Seven quantum particles joined as a network of 16 bonds: bounds from springs

Seven distinguishable particles of mass 1 move in the three-dimensional continuum at zero total momentum. They are bonded along 14, 15, 16, 17, 24, 25, 26, 34, 35, 36, 45, 46, 47, 56, 57, 67, and H = Σpᵢ²/2mᵢ + Σ_bonds v(r), with ħ = 1. Bound the ground-state energy E for v = −1/r and v = r⁴.

Bounds are rounded outwards (lower ones down, upper ones up), and the constants in their formulas in the safe direction. Percentages come from the printed numbers.

If the kinetic energy is at least Σap², with each p conjugate to its bond, then E is at least the sum of the lowest levels e(a) of ap² + v. The naive split divides each particle's 1/2m equally among its bonds. Any springs kr²/2 on the bonds give a split that wastes nothing: if their ground state has ⟨r²⟩ = (3/2)D on a bond, then a = kD²/2 and p = Σₗ⟨rₗ·r⟩pₗ/⟨r²⟩ (optimized Hall–Post). In the tables D, a and e are rounded down in turn, and sums count each bond of a row. For k = 1 the normal modes' z = ω² solve (z − 3)²(z − 5)(z − 7)³ = 0, and are 3, 3, 5, 7, 7, 7, so Σω = ΣD ≈ 13.64.
bonds | naive a | D | a
14, 15, 16, 47, 57, 67 | 1/8 + 1/12 = 5/24 | 0.84039 | 0.35312
17 | 1/8 + 1/8 = 1/4 | 0.89442 | 0.39999
24, 25, 26, 34, 35, 36 | 1/6 + 1/12 = 1/4 | 0.90546 | 0.40992
45, 46, 56 | 1/12 + 1/12 = 1/6 | 0.75592 | 0.28570

For v = −1/r, scaling gives e(a) = −0.25/a. The best springs obey k ∝ 1/D^(3/2), solved by iteration (0.06 s) and rounded.
bond | naive e | e at k = 1 | tuned k | D | a | e
14 (×6) | −1.2000 | −0.7080 | 0.83 | 0.9256 | 0.3555 | −0.7033
17 | −1.0000 | −0.6251 | 0.73 | 1.0063 | 0.3696 | −0.6765
24 (×6) | −1.0000 | −0.6099 | 0.66 | 1.0758 | 0.3819 | −0.6547
45 (×3) | −1.5000 | −0.8751 | 1 | 0.8178 | 0.3343 | −0.7479
Summing over bonds gives E ≥ −18.7000 (naive), −11.1578 (k = 1) and −11.0682 (tuned k). Parabolas α + 0.296 kr²/2 that touch v lie above it, so envelope theory gives Σα + (3/2)Σω ≤ −14.7581 + 18.0872 × √0.296, and E ≤ −4.9175. A Gaussian with variances sD has ⟨H⟩ ≤ 4.5218/s − 13.033/√s, so E ≤ −9.3911 at s = 0.481. Write it as exp(−ρ²/4s). Any function of this hyperradius ρ sees at most −1.0049∇² − 52.952/ρ in 18 dimensions, the operator that reproduces those terms, so E ≤ −9.6548.
Thus −11.0682 ≤ E ≤ −9.6548. Relative to the best upper bound, the three splits fall short by 94%, 16% and 15%, and the envelope misses by 49%. Tuning the springs closes 6% of the gap left at k = 1.

For v = r⁴, scaling gives e(a) ≥ 3.79967 a^(2/3). The best springs obey k ∝ D, solved by iteration (0.06 s) and rounded.
bond | naive e | e at k = 1 | tuned k | D | a | e
14 (×6) | 1.335 | 1.8982 | 0.94 | 0.86653 | 0.35291 | 1.8975
17 | 1.507 | 2.0627 | 0.99 | 0.91287 | 0.41249 | 2.1054
24 (×6) | 1.507 | 2.0967 | 1 | 0.91603 | 0.41955 | 2.1294
45 (×3) | 1.150 | 1.6482 | 0.86 | 0.78688 | 0.26624 | 1.5725
Summing over bonds gives E ≥ 22.009 (naive), 30.9767 (k = 1) and 30.9843 (tuned k). Parabolas α + 3.12 kr²/2 that touch v lie below it, so envelope theory gives Σα + (3/2)Σω ≥ −8.823 + 19.976 × √3.12, and E ≥ 26.461. A Gaussian with variances sD has ⟨H⟩ ≤ 4.9941/s + 183.47 s², so E ≤ 31.376 at s = 0.239. Functions of its hyperradius see at most −1.1098∇² + 0.50964 ρ⁴ in 18 dimensions, so E ≤ 31.273.
Thus 30.9843 ≤ E ≤ 31.273. Relative to the best upper bound, the three splits fall short by 30%, 0.95% and 0.92%, and the envelope misses by 15%. Tuning the springs closes 3% of the gap left at k = 1.